Bounds on the spin states of ions of spin 1/2 and 1 joined by a ligand at 105°

The cluster has five orbitals and seven electrons, with model parameters in eV:
- ion A: orbital d₁ at ε = 1; U = 4
- ligand L: orbitals x and y at ε = −6; U = 4, J = 1.2
- ion B: orbitals d₁ and d₂ at ε = −1.4; U = 4, J = 0.8
Each atom has Σ εᵢnᵢ + U Σ nᵢ↑nᵢ↓, plus Kanamori's (U − 5J/2)nᵢnⱼ − 2J Sᵢ·Sⱼ + J(c†ᵢ↑c†ᵢ↓cⱼ↓cⱼ↑ + h.c.) for each pair of its orbitals. The hopping −t Σσ (c†ᵢσ cⱼσ + h.c.) has t = 0.95 for A(d₁)–L(x); t = −0.95 for B(d₁)–L(x); t = 0.73 for A(d₁)–L(y) and B(d₁)–L(y).

E(S) is this finite model's lowest energy with total spin S, measured from −12.2 eV, the rounded minimum without hopping. Which spin is lowest, and how much of the Hilbert space does a proof need?

Bounds are rounded outwards (lower ones down, upper ones up, after a tiny safety margin that can shift even round values). Differences and percentages come from the printed numbers.

Write n(s) for an atom with n electrons and spin s. The atomic multiplets used below are
- A: 0(0) at 0; 1(1/2) at 1; 2(0) at 6
- L: 2(1) at −11.6; 2(0) at −9.2 and −6.8; 3(1/2) at −12; 4(0) at −12
- B: 1(1/2) at −1.4; 2(1) at −1.2; 2(0) at 0.4; 3(1/2) at 3.8

Sort the states of spin S into classes by the multiplet on each atom. If a state's parts have lengths xₖ, then ⟨H⟩ ≥ Σ fₖxₖ² − 2Σ τₖₗxₖxₗ, where fₖ is class k's atomic energy and τₖₗ, for l < k, is the norm of the hopping between two classes. So this comparison matrix's lowest eigenvalue bounds E(S) from below. H also conserves the parity of the electron count in each of {A(d₁), L(x), L(y), B(d₁)} and B(d₂), so each parity sector can have its own matrix, and E(S) is at least the least of their bounds. Numerically a lowest state lies in (even, odd) for S = 1/2 and 3/2. There the matrix has 10 classes for S = 1/2 and four classes for S = 3/2.

class | A L B | f | τ to earlier rows, S = 1/2 | τ to earlier rows, S = 3/2 | x² at the bound, S = 1/2 | true weight
1 | 1(1/2) 4(0) 2(1) | 0 | – | – | 0.811 | 0.904
2 | 1(1/2) 4(0) 2(0) | 1.6 | – | no such state | 0.031 | <10⁻⁵
3 | 0(0) 4(0) 3(1/2) | 4 | – | no such state | 0.011 | 0.0004
4 | 2(0) 4(0) 1(1/2) | 4.8 | – | no such state | 0.005 | 0.0003
5 | 1(1/2) 3(1/2) 3(1/2) | 5 | 1.20 to 1, 1.20 to 2, 1.69 to 3 | 1.20 to 1 | 0.082 | 0.047
6 | 2(0) 3(1/2) 2(1) | 5 | 1.20 to 1, 1.47 to 4 | 1.20 to 1 | 0.052 | 0.047
7 | 2(0) 3(1/2) 2(0) | 6.6 | 1.20 to 2, 0.847 to 4 | no such state | 0.003 | 0.00001
8 | 2(0) 2(1) 3(1/2) | 10.4 | 1.20 to 5, 0.599 to 6, 1.04 to 7 | 1.20 to 5, 1.20 to 6 | 0.002 | 0.0005
9 | 2(0) 2(0) 3(1/2) | 12.8 | 1.20 to 5, 1.04 to 6, 0.599 to 7 | no such state | 0.002 | 0.001
10 | 2(0) 2(0) 3(1/2) | 15.2 | 1.20 to 5, 1.04 to 6, 0.599 to 7 | no such state | 0.001 | 0.00007

With their entries unrounded, the matrices' lowest eigenvalues are at least −0.6832 and −0.5436. Next, keep all states below a cut in f. Alone they give an upper bound. Keeping their coupling to the rest, whose own block is replaced by floors from its comparison matrix, gives a lower bound. For S = 1/2 the cuts keep 1, 3, 18, 24 and 37 of 40 states. The last row is a verified diagonalization, and the others took 0.08 s in all.

method | E(1/2) | E(3/2)
classes by charge alone | ≥ −0.9195 | ≥ −0.5491
classes by multiplet | ≥ −0.7610 | ≥ −0.5491
classes by multiplet and parity | ≥ −0.6832 | ≥ −0.5436
cut at 1 eV | [−0.684, 0.001] | [−0.544, 0.001]
cut at 3 eV | [−0.684, 0.001] | [−0.544, 0.001]
cut at 6 eV | [−0.5455, −0.5228] | [−0.5421, −0.5200]
cut at 10 eV | [−0.5440, −0.5228] | [−0.5421, −0.5200]
cut at 16 eV | [−0.5440, −0.5439] | [−0.5421, −0.5420]
all states | [−0.54396, −0.54395] | [−0.54204, −0.54203]

For S = 1/2 the multiplet bound in the sector shown misses the last row's upper end by 0.13925 eV, or 26% of |E(1/2)|, which measures the gain from hopping. Making the true state's couplings between classes all negative changes nothing, so the slack comes from its parts not attaining the norms and floors. The ground state is a doublet, and the quartet is 1.91 to 1.93 meV higher. Given its upper bound, the rows down to classes by multiplet and parity already exclude the other spin shown.

With every hopping scaled, the bound by multiplet and parity and a numerical eigenvector give these brackets.

factor | E(1/2) | E(3/2) | width/|E(1/2)|
0.25 | [−0.03633, −0.03575] | [−0.03576, −0.03574] | 1.6%
0.5 | [−0.1507, −0.1414] | [−0.14147, −0.14134] | 6.6%
1.5 | [−1.716, −1.157] | [−1.1545, −1.1486] | 48%
2 | [−3.133, −1.932] | [−1.919, −1.905] | 62%